The saturation field of the extended Hubbard model of poly(azomethine)

An infinite chain of CHN units is modelled by one π orbital on each of the sites A (carbon); B (imine nitrogen). Each cell's bonds, with the far end's cell offset in brackets, are of two types:
  α: A–B, with t = 2.6
  β: B–A(1), with t = 2.2
Each site has two bonds.

  H = Σ_bonds [−t T_ij + V q_i q_j] + Σ_sites [(U/2) q_i² + ε q_i],

with T_ij = Σ_σ (c†_iσ c_jσ + h.c.) and q_i = n_i − 1. Here V = 5 and U = 11; ε = 0 on A; ε = −1.2 on B. Energies are in eV. There is n = 1 electron per site. A field adds −ω times the total Sᶻ. What is the least ω = ω_c at which the state with all spins up is a ground state?

Bounds are rounded outwards (lower ones down, upper ones up), and Lanczos's values of Δ up. Percentages come from the printed bounds.

A lower bound on ω_c. The polarized state cannot hop, and is an eigenstate of H with energy 0 per site. If one flipped spin changes H by Δ, a dilute gas of them wins for ω < −Δ. Apply S⁻_A − S⁻_B, summed over the cells R with phase exp(ikR) at k = 0. Lanczos's recursion from this state has the diagonal elements 0, 6, ≈10.700, ≈11.161, ≈11.116 and squared couplings 46.4, 87016/3625, ≈23.815, ≈22.628. Numbers marked ≈ are rounded from exact fractions, which the later steps use. Two vectors give Δ = 3 − √(9 + 46.4) ≤ −4.4431, and further ones −4.9358, −4.9890 and −4.9946.
A larger basis has every configuration, up to translation, that H reaches in a few steps from a flip within one site. With 50 of them, the lowest Δ is about −4.995 at k = 0, −4.933 at π/6, −4.750 at π/3, −4.451 at π/2, −4.052 at 2π/3, −3.582 at 5π/6 and −3.237 at π. At k = 0 the proved bounds are:
steps | configurations | ω_c is at least
1 | 6 | 4.4843
2 | 10 | 4.9417
3 | 14 | 4.9895
4 | 18 | 4.9947
6 | 26 | 4.9954
Going on to 50 configurations adds nothing at this precision.
The flip can also fall apart. A hole at k = 0 changes H by at most 1.2627, and a distant down electron at k = 0 by at most 0.0627, which together prove nothing.

An upper bound. Spread the terms of one cell of H − ωSᶻ − μ Σ q_i over equivalent places in a cluster operator h, or in several (I, II, …). The whole is then a positive sum of symmetric copies of these, so if all spins up is lowest in each, it is an exact ground state. The table has the least ω for which this was proved, with each type of term's total shared equally and with the shares optimized. In equal sharing, each of several clusters counts once for every symmetric copy that it has per cell. Sites are named by position, so B1 is site B of cell 1.
row | sites | bonds | equal weights | optimized | excess over 4.9954 | seconds
(a) | A0 B0; B0 A1 | 1α; 1β | 9.975 | 9.181 | 84% | 0.2
(b) | A0 B0 A1 | 1α 1β | 6.725 | 6.649 | 33% | 0.2
(c) | A0 B0 A1 B1 | 2α 1β | 9.506 | 5.433 | 8.8% | 0.3
(d) | A0 B0 A1 B1 A2 | 2α 2β | 6.493 | 5.142 | 2.9% | 0.9
(e) | A0 B0 A1 B1 A2 B2 | 3α 2β | 7.016 | 5.049 | 1.1% | 2
(f) | A0 B0 A1 B1 A2 B2 A3 | 3α 3β | 6.135 | 5.013 | 0.35% | 6

Row (a), with sites numbered from 1 as listed, has bonds α 12 in I and β 12 in II. At ω = 9.19 and μ = 0, take
  h on I = −2.6 T_12 + 2.771 q_1² + 2.771 q_2² + 5 q_1 q_2 − 0.625 q_2 + 0.025 q_1 − 4.977 Sᶻ_1 − 4.977 Sᶻ_2.
  h on II = −2.2 T_12 + 2.729 q_2² + 2.729 q_1² + 5 q_1 q_2 − 0.575 q_1 − 0.025 q_2 − 4.213 Sᶻ_2 − 4.213 Sᶻ_1.
All spins up has −4.977 and −4.213. With Sᶻ lower by ½, 1, 3/2, … the lowest levels exceed that by about 2.34, 0.004, 7.32, 9.95 on I; 2.32, 0.005, 6.53, 8.43 on II. So ω_c ≤ 9.19. The table's 9.181 has a separate certificate, not shown, with less rounded coefficients.

Row (b) has bonds α 12, β 23. At ω = 6.65 and μ = −2.4, take
  h = −2.6 T_12 − 2.2 T_23 + 3.08 q_1² + 2.42 q_3² + 5.5 q_2² + 5 q_1 q_2 + 5 q_2 q_3 + 1.2 q_2 + 1.2 q_1 + 1.2 q_3 − 3.602 Sᶻ_1 − 3.048 Sᶻ_3 − 6.65 Sᶻ_2.
All spins up has −6.65. The levels exceed that by about 1.33, 0.001, 1.29, 2.87, 10.29, 13.30. So ω_c ≤ 6.65. The table's 6.649 has a separate certificate.

Row (c) has bonds α 12 34, β 23. At ω = 5.44 and μ = −0.054, take
  h = −1.296 T_12 − 1.304 T_34 − 2.2 T_23 + 0.031 q_1² + 5.469 q_3² + 5.461 q_2² + 0.039 q_4² + 2.501 q_1 q_2 + 2.499 q_3 q_4 + 5 q_2 q_3 − 0.786 q_2 − 0.36 q_4 − 0.188 q_1 + 0.242 q_3 − 1.527 Sᶻ_1 − 3.913 Sᶻ_3 − 3.904 Sᶻ_2 − 1.536 Sᶻ_4.
All spins up has −5.44. The levels exceed that by about 0.15, 0.004, 0.02, 0.31, 2.26, 3.96, 9.23, 10.88. So ω_c ≤ 5.44. The table's 5.433 has a separate certificate.

Row (d) has bonds α 12 34, β 23 45. At ω = 5.15 and μ = −0.723, take
  h = −1.06 T_12 − 1.54 T_34 − 1.293 T_23 − 0.907 T_45 − 0.032 q_1² + 5.632 q_3² − 0.1 q_5² + 2.798 q_2² + 2.702 q_4² + 0.298 q_1 q_2 + 4.702 q_3 q_4 + 4.864 q_2 q_3 + 0.136 q_4 q_5 − 0.237 q_2 − 0.24 q_4 + 0.169 q_1 + 0.408 q_3 + 0.146 q_5 − 1.191 Sᶻ_1 − 3.036 Sᶻ_3 − 0.923 Sᶻ_5 − 2.504 Sᶻ_2 − 2.646 Sᶻ_4.
All spins up has −5.15. The levels exceed that by about 0.001, 0.003, 0.005, 0.10, 0.57, 1.42, 3.48, 4.99, 9.05, 10.30. So ω_c ≤ 5.15. The table's 5.142 has a separate certificate.

Row (f) is best, and equal weights reach only 6.135. Result: 4.9954 ≤ ω_c ≤ 5.013 eV. So no larger complex can lie more than 0.0176 per flip below the best of the trial states. The upper bound comes from row (f), by a separate certificate that is not shown.